Band minimum with Rashba spin–orbit coupling and a Zeeman term, in an oblique lattice with plane group p1

A spin-½ particle in the infinite plane has H = p² + 0.8 p₁σy − 0.8 p₂σx + 0.2 σz + V, where p₁ and p₂ are the components of −i∇ along ∇x and across it (on the side of ∇y), and

V = 0.6 C₁ − 0.3 C₂ + 0.4 C₃
C₁ = sin x
C₂ = cos y
C₃ = cos(x − y)

The coordinates are the phases bᵢ·r of the cell's reciprocal basis, so ∇² = ∂x² + 0.5∂x∂y + 1.5∂y², with energies in units of ħ²b₁²/2m. Reciprocal vectors G = (h, j) have integer entries, and |G|² = h² + 0.5hj + 1.5j². Bound its least energy E₁ over all Bloch vectors. Γ is the point k = 0.

Bounds are rounded outwards (lower ones down, upper ones up), and squared distances are rounded up. Percentages come from the printed numbers.

Term by term V ≥ −(0.6×1 + 0.3×1 + 0.4×1) = −1.3, and subdividing the cell proves V ≥ v = −1.15. First bound E₀, the least energy of p² + V, whose eigenfunction is positive and so fully symmetric.

function | t = p² | mean square
f₁ = 1 | 0 | 1
f₂ = sin x | 1 | 1/2
f₃ = cos y | 1.5 | 1/2
f₄ = sin y | 1.5 | 1/2
f₅ = cos(x − y) | 2 | 1/2
f₆ = sin(x − y) | 2 | 1/2
f₇ = sin(x + y) | 3 | 1/2
f₈ = cos 2x | 4 | 1/2
f₉ = sin(2x − y) | 4.5 | 1/2

C₁f₁ = f₂
C₂f₁ = f₃
C₃f₁ = f₅
Vf₁ = 0.6 f₂ − 0.3 f₃ + 0.4 f₅
C₁f₂ = (1/2) f₁ − (1/2) f₈
C₂f₂ = (1/2) f₆ + (1/2) f₇
C₃f₂ = (1/2) f₄ + (1/2) f₉
Vf₂ = 0.3 f₁ + 0.2 f₄ − 0.15 f₆ − 0.15 f₇ − 0.3 f₈ + 0.2 f₉

Orthogonal to f₁ and f₂, p² + V ≥ t + v ≥ 1 − 1.15 = −0.15. So E = −0.295 is a lower bound if the Schur complement of p² + V − E on f₁ and f₂ is nonnegative. Each other function lowers that by at most the product of its couplings over t + v − E, which leaves [[a, b], [b, c]], with
a = 0.295 − 0.045/0.645 − 0.08/1.145 ≥ 0.1553
c = 0.6475 − 0.02/0.645 − 0.01125/1.145 − 0.01125/2.145 − 0.045/3.145 − 0.02/3.645 ≥ 0.5816
b = 0.3
As a > 0 and ac ≥ b², E₀ ≥ −0.295. From above, f₁ + u f₂ has energy (0.6 u + 0.5 u²)/(1 + 0.5 u²), and u = −0.52 gives E₀ ≤ −0.155. More functions give −0.2303 ≤ E₀ ≤ −0.2302.

Without V the least energy is min [p² − √(0.64 p² + 0.04)] = −0.2225, so E₁ ≥ −1.373. Multiplying the minimizing spinor plane wave by that eigenfunction gives E₁ ≤ E₀ − 0.2225 ≤ −0.452. Completing squares, H = (p₁ + 0.4σy)² + (p₂ − 0.4σx)² − 0.32 + 0.2σz + V. A gauge field, even a matrix one, can't bring the kinetic energy below that of the spinor's modulus, so this diamagnetic inequality gives E₁ ≥ E₀ − 0.32 − 0.2 ≥ −0.751. Or give a share s of p² to the spin terms and the rest to V, and add the two parts' least energies. These rows include the best of s = 0.1, 0.2, …, 0.9:

s | spin part ≥ | lattice part ≥ | E₁ ≥
0.3 | −0.553 | −0.308 | −0.861
0.5 | −0.352 | −0.392 | −0.744
0.7 | −0.273 | −0.525 | −0.798

The zone is a polygon with corners (14/23, −10/23), (9/23, 10/23), (9/23, −13/23), (−9/23, 13/23), (−9/23, −10/23) and (−14/23, 10/23). Keep 78 spinor waves, and use H ≥ p² − 0.8 |p| − 1.35 on the rest, with |p| ≥ |G| − max |k|, in a Schur complement at energy 0.6, to get a lower matrix. Cut the domain into cells, and let μ be the lower matrix's least eigenvalue at k, which is at most the lowest band there. For any point c, μ − |k − c|² is concave in k, so its least value at the corners bounds the whole cell. With rounded entries, eight triangles give E₁ ≥ −0.796:

corners | μ there | c | squared distance to c | least difference
(0, 0), (−9/23, −10/23), (−14/23, 10/23) | −0.527, −0.524, −0.512 | (−0.5, 0) | 0.250, 0.272, 0.272 | −0.796
(0, 0), (−9/23, 13/23), (−14/23, 10/23) | −0.527, −0.524, −0.512 | (−0.24, 0.27) | 0.135, 0.132, 0.147 | −0.662
(5/46, 3/46), (−9/23, 13/23), (0, 0) | −0.530, −0.524, −0.527 | (−0.19, 0.28) | 0.127, 0.134, 0.128 | −0.658
(5/46, 3/46), (9/23, 10/23), (−9/23, 13/23) | −0.530, −0.512, −0.524 | (−0.01, 0.39) | 0.154, 0.174, 0.159 | −0.686
(14/23, −10/23), (−9/23, −10/23), (0, 0) | −0.524, −0.524, −0.527 | (0.1, −0.41) | 0.254, 0.249, 0.242 | −0.778
(14/23, −10/23), (5/46, 3/46), (0, 0) | −0.524, −0.530, −0.527 | (0.31, −0.21) | 0.132, 0.127, 0.130 | −0.657
(14/23, −10/23), (9/23, −13/23), (−9/23, −10/23) | −0.524, −0.512, −0.524 | (0.11, −0.43) | 0.248, 0.088, 0.253 | −0.777
(14/23, −10/23), (9/23, 10/23), (5/46, 3/46) | −0.524, −0.512, −0.530 | (0.5, 0) | 0.272, 0.272, 0.147 | −0.796

Ritz's value at about (−0.420, −0.180), found by the bisection below, gives E₁ ≤ −0.550410. The slack is the distance to the best upper bound, as a share of E₀ − E₁ ≈ 0.320. Now bisect the worst cell repeatedly, each half keeping its parent's bound if that is better. Here the corner values and distances aren't rounded.

method | E₁ ≥ | slack | time
diamagnetic | −0.751 | 63% | –
sharing, s = 0.5 | −0.744 | 60% | –
four triangles | −1.040 | 153% | 23 ms
eight triangles | −0.790 | 75% | 66 ms
30 triangles | −0.600 | 15% | 0.3 s
120 triangles | −0.5543 | 1.2% | 0.96 s
500 triangles | −0.550416 | 0.0019% | 3.8 s

So −0.550416 ≤ E₁ ≤ −0.550410. At Γ the band is at least −0.527, so the minimum isn't there. The spin terms gain between 1.43 and 1.44 times what they do without V. At other couplings:

spin–orbit terms times | E₀ − E₁ | without V | a near-best k
0.5 | [0.219, 0.220] | 0.200 | (−0.0003, −0.003)
1 | [0.320, 0.321] | 0.223 | (−0.42, −0.18)
1.5 | [0.573, 0.574] | 0.388 | (−0.38, −0.42)